Density-matrix bounds for methylketene (CH₃CHCO) as the C1–C2 bond stretches, (8e, 8o)

The model geometry is Cs, with these bond lengths in Å: C1–O 1.17; C1–C2 1.29; C2–C3 1.50; C2–H1 1.08; C3–H2, C3–H4 1.09; C3–H3 1.09. Angles: O–C1–C2 180°, C1–C2–C3 124°, H1–C2–C3 117°, H3–C3–C2 111°, H2–C3–C2 110°. Dihedrals: H2–C3–C2–C1 −120°, C1–C2–C3–H3 0°, H1–C2–C3–H3 180°. From there C1–C2 is set to r = 1.1, 1.29, 1.5, 1.9, 2.2, 2.6 and 3.2 Å, the pieces moving rigidly. At each point H is the Coulomb Hamiltonian of 8 electrons in the 8 natural orbitals of a ¹A′ CASSCF/6-31G solution, with 11 inner orbitals (9 a′, 2 a″) kept full. This finite model is defined by its integrals in double precision, and its lower bounds say nothing about the continuum.

Orbitals at 1.29 Å (Cs labels; main atomic weights):
1 (a′): σ(C1–C2); C2 2p 25%, C2 2s 21%, C1 2p 20%
2 (a′): σ(C–C); C2 2p 47%, C3 2p 30%
3 (a″): π(C1–C2); C2 2p 59%, C1 2p 34%
4 (a′): π(C1–O); O 2p 66%, C1 2p 32%
5 (a′): π*(C1–O); C1 2p 60%, O 2p 32%
6 (a″): π*(C1–O, C1–C2); C1 2p 49%, C2 2p 39%
7 (a′): σ*(C–C); C2 2s 35%, C1 2s 20%, C3 2p 18%
8 (a′): σ*(C–C); C2 2p 45%, C1 2s 22%, C3 2p 17%

E(r) is H's lowest singlet eigenvalue, in millihartree (mEh) from −190.663 hartree. The correlation energy will mean its depth below the restricted Hartree–Fock solution of H that is reached from Φ, the closed-shell determinant of these orbitals with most weight in that state. How do the lower bounds hold up along this path, and do MP2 or coupled cluster fall below them?

Energy bounds are rounded outwards (lower ones down, upper ones up), and MP2, CCSD and CCSD(T) energies towards E. The bounds' gaps, and the percentages that follow, come from the printed numbers.

⟨H⟩ is linear in the one- and two-electron density matrices (the moments), so its minimum under conditions that every state obeys is a lower bound, here certified in interval arithmetic. The minimizing moments are called the optimum. With annihilators a, occupations n = a†a and their total N, ⟨B†B⟩ ≥ 0 for any linear combination B of monomials aa (D), a†a† (Q) or a†a (G). For aaa (T1) or a†aa (T2), the three-electron terms cancel in ⟨B†B + BB†⟩ ≥ 0. The moments are spin-invariant, and obey the sum rules ⟨X(N − 8)⟩ = ⟨XS_z⟩ = 0 for X = 1 or a†a.

Full CI gives the trial state Ψ (¹A′), which is numerically exact, so the gaps below are the lower bounds' own slack.
r | natural occupations | weight of Φ | correlation energy | E ≤
1.1 Å | 1.99 1.98 1.96 1.94 0.07 0.04 0.02 0.01 | 0.94 | 92.7 | −14.901
1.29 Å | 1.98 1.98 1.94 1.93 0.07 0.06 0.02 0.02 | 0.92 | 107 | −107.333
1.5 Å | 1.98 1.97 1.93 1.91 0.09 0.07 0.03 0.02 | 0.90 | 122 | −86.381
1.9 Å | 1.98 1.92 1.92 1.82 0.17 0.09 0.08 0.02 | 0.83 | 140 | 23.414
2.2 Å | 1.98 1.93 1.88 1.61 0.33 0.18 0.08 0.02 | 0.72 | 126 | 89.067
2.6 Å | 1.98 1.96 1.95 1.83 0.17 0.06 0.03 0.02 | 0.87 | 77.9 | 70.622
3.2 Å | 1.98 1.97 1.95 1.92 0.08 0.06 0.03 0.02 | 0.91 | 74.2 | 48.836

Lower bounds, with each gap as a share of the correlation energy:
r | DQ | DQG | DQG+T1 | DQG+T1+T2
1.1 Å | −473 (494%) | −26.02 (12%) | −17.84 (3.2%) | −15.112 (0.23%)
1.29 Å | −824 (670%) | −119.64 (12%) | −110.66 (3.1%) | −107.639 (0.29%)
1.5 Å | −1232 (939%) | −100.59 (12%) | −90.48 (3.4%) | −86.863 (0.40%)
1.9 Å | −1687 (1222%) | 2.7 (15%) | 17.01 (4.6%) | 22.402 (0.72%)
2.2 Å | −1874 (1558%) | 60.7 (23%) | 80.48 (6.8%) | 87.460 (1.3%)
2.6 Å | −2072 (2750%) | 60.61 (13%) | 68.933 (2.2%) | 70.503 (0.15%)
3.2 Å | −2325 (3199%) | 42.57 (8.4%) | 47.904 (1.3%) | 48.813 (0.031%)
mean seconds | 0.2 | 0.3 | 0.6 | 4.8

Next is the DQG optimum, uncertified. An eigenvalue is the least value of a condition's mean square over B with coefficients of norm 1 (– if above −10⁻⁵). At 2.2 Å another singlet is so close that the optimum may resemble a mixture of states.
r | DQG gap | largest difference from Ψ's occupations | T1 eigenvalue | T2 eigenvalue | gap closed by T1
1.1 Å | 11.119 | 0.0057 | −0.0073 | −0.017 | 74%
1.29 Å | 12.307 | 0.0084 | −0.0080 | −0.018 | 73%
1.5 Å | 14.209 | 0.013 | −0.0096 | −0.017 | 71%
1.9 Å | 20.714 | 0.029 | −0.021 | −0.029 | 69%
2.2 Å | 28.367 | 0.073 | −0.036 | −0.039 | 70%
2.6 Å | 10.012 | 0.080 | −0.023 | −0.033 | 83%
3.2 Å | 6.266 | 0.023 | −0.024 | −0.040 | 85%

At 1.29 Å, Ψ has the leading weights |22220000⟩ 0.921, |22202000⟩ 0.031, |22020200⟩ 0.020 (digits are occupations of that point's natural orbitals, in order). The DQG optimum violates T1, for example on orbitals 3 [π(C1–C2)], 4 [π(C1–O)], 5 [π*(C1–O)] and 6 [π*(C1–O, C1–C2)]. Take B₁ = a₅↑a₃↓a₃↑ and B₂ = a₆↑a₄↓a₃↑ (braces are anticommutators).
rounded mean of | Ψ | DQG
{B₁†, B₁} = n₃↑n₃↓n₅↑ + (1−n₃↑)(1−n₃↓)(1−n₅↑) = 1 − n₃↑ − n₃↓ − n₅↑ + n₃↑n₃↓ + n₃↑n₅↑ + n₃↓n₅↑ | 0.0542 | 0.0380
{B₂†, B₂} = n₃↑n₄↓n₆↑ + (1−n₃↑)(1−n₄↓)(1−n₆↑) | 0.0015 | −0.0006
{B₁†, B₂} = [n₃↑ + (1−n₃↑)]a†₃↓a†₅↑a₆↑a₄↓ = a†₃↓a†₅↑a₆↑a₄↓ | 0.0043 | 0.0084
The last column's −0.0006 for B₂ is already impossible, and the cross term makes it worse. For B = B₁ − 3B₂, ⟨B†B + BB†⟩ = 0.0380 − 9×0.0006 − 6×0.0084 = −0.0178, against 0.0419 in Ψ. Alone, this 2×2 block gives E ≥ −119.59, closing 0.4% of the gap.

That optimum also violates T2, for example on orbitals 3 [π(C1–C2)], 4 [π(C1–O)], 5 [π*(C1–O)] and 6 [π*(C1–O, C1–C2)]. Take B₁ = a†₄↓a₃↓a₃↑ and B₂ = a†₅↑a₆↑a₃↑.
rounded mean of | Ψ | DQG
{B₁†, B₁} = n₃↑n₃↓(1−n₄↓) + (1−n₃↑)(1−n₃↓)n₄↓ = n₄↓ + n₃↑n₃↓ − n₃↑n₄↓ − n₃↓n₄↓ | 0.0537 | 0.0349
{B₂†, B₂} = n₃↑(1−n₅↑)n₆↑ + (1−n₃↑)n₅↑(1−n₆↑) | 0.0015 | −0.0004
{B₁†, B₂} = [n₃↑ + (1−n₃↑)]a†₃↓a†₅↑a₆↑a₄↓ = a†₃↓a†₅↑a₆↑a₄↓ | 0.0043 | 0.0084
The last column's −0.0004 for B₂ is already impossible, and the cross term makes it worse. For B = B₁ − 3B₂, ⟨B†B + BB†⟩ = 0.0349 − 9×0.0004 − 6×0.0084 = −0.0191, against 0.0414 in Ψ. Alone, this 2×2 block gives E ≥ −119.59, closing 0.4% of the gap.

At 2.2 Å, where the DQG gap is largest in mEh, Ψ has the leading weights |22220000⟩ 0.724, |22202000⟩ 0.102, |22111100⟩ 0.062. The DQG optimum violates T2, for example on orbitals 2 [π(C1–O)], 3 [σ(C1–C2)] and 5 [σ*(C1–C2)]. For B = a†₂↓a₅↑a₃↑, {B†, B} = (1−n₂↓)n₃↑n₅↑ + n₂↓(1−n₃↑)(1−n₅↑) = n₂↓ − n₂↓n₃↑ − n₂↓n₅↑ + n₃↑n₅↑ has the mean 0.014 in Ψ, but −0.018 in that optimum. Alone, this inequality gives E ≥ 61.2, closing 1.8% of the gap.

That optimum also violates T1, for example on orbitals 2 [π(C1–O)], 4 [π(C1–C2)] and 6 [π*(C1–O, C1–C2)]. For B = a₆↑a₄↑a₂↑, {B†, B} = n₂↑n₄↑n₆↑ + (1−n₂↑)(1−n₄↑)(1−n₆↑) = 1 − n₂↑ − n₄↑ − n₆↑ + n₂↑n₄↑ + n₂↑n₆↑ + n₄↑n₆↑ has the mean 0.013 in Ψ, but −0.017 in that optimum. Alone, this inequality gives E ≥ 61.1, closing 1.4% of the gap.

At 3.2 Å, Ψ has the leading weights |22220000⟩ 0.910, |22202000⟩ 0.037, |22020200⟩ 0.025. The DQG optimum violates T1, for example on orbitals 3 [π(C1–O)], 4 [on C2] and 5 [C2 2p]. Take B₁ = a₄↓a₄↑a₃↑ and B₂ = a₅↓a₅↑a₃↑.
rounded mean of | Ψ | DQG
{B₁†, B₁} = n₃↑n₄↑n₄↓ + (1−n₃↑)(1−n₄↑)(1−n₄↓) = 1 − n₃↑ − n₄↑ − n₄↓ + n₃↑n₄↑ + n₃↑n₄↓ + n₄↑n₄↓ | 0.933 | 0.954
{B₂†, B₂} = n₃↑n₅↑n₅↓ + (1−n₃↑)(1−n₅↑)(1−n₅↓) | 0.065 | 0.016
{B₁†, B₂} = [n₃↑ + (1−n₃↑)]a†₄↑a†₄↓a₅↓a₅↑ = a†₄↑a†₄↓a₅↓a₅↑ | −0.194 | −0.189
In the last column the cross term's size exceeds the Cauchy–Schwarz limit √(0.954×0.016) = 0.124. For B = B₁ + 4B₂, ⟨B†B + BB†⟩ = 0.954 + 16×0.016 − 8×0.189 = −0.302, against 0.421 in Ψ. Alone, this 2×2 block, the better of two tried, gives E ≥ 42.64, closing 1.1% of the gap.

MP2, CCSD (iterated from the CISD amplitudes) and CCSD(T) are floating-point values for the same H, on the restricted Hartree–Fock solution that Φ relaxes to.
r | HOMO–LUMO gap (hartree) | MP2 | CCSD | CCSD(T)
1.1 Å | 0.70 | 10.0 | −14.30 | −14.726
1.29 Å | 0.63 | −77.8 | −106.64 | −107.07
1.5 Å | 0.57 | −51.4 | −85.17 | −85.86
1.9 Å | 0.44 | 78.7 | 29.2 | 25.31
2.2 Å | 0.38 | 160.2 | 94.5 | 91.2
2.6 Å | 0.44 | 106.4 | 71.14 | 70.90
3.2 Å | 0.50 | 80.4 | 49.13 | 48.994
All the values shown lie above the upper bounds, and so above E.

One point's lower bound and another's upper bound enclose E(3.2 Å) − E(1.29 Å), which the trial energies put at 156.169.
conditions | at least | at most | width over that
DQG | 42.57 − (−107.333) = 149.903 | 48.836 − (−119.64) = 168.476 | 12%
DQG+T1 | 47.904 − (−107.333) = 155.237 | 48.836 − (−110.66) = 159.496 | 2.7%
DQG+T1+T2 | 48.813 − (−107.333) = 156.146 | 48.836 − (−107.639) = 156.475 | 0.21%
DQG proves that 1.29 Å is the lowest of these points in this orbital space, whereas DQ cannot rule out 1.1 Å, 1.5 Å, 1.9 Å, 2.2 Å, 2.6 Å or 3.2 Å.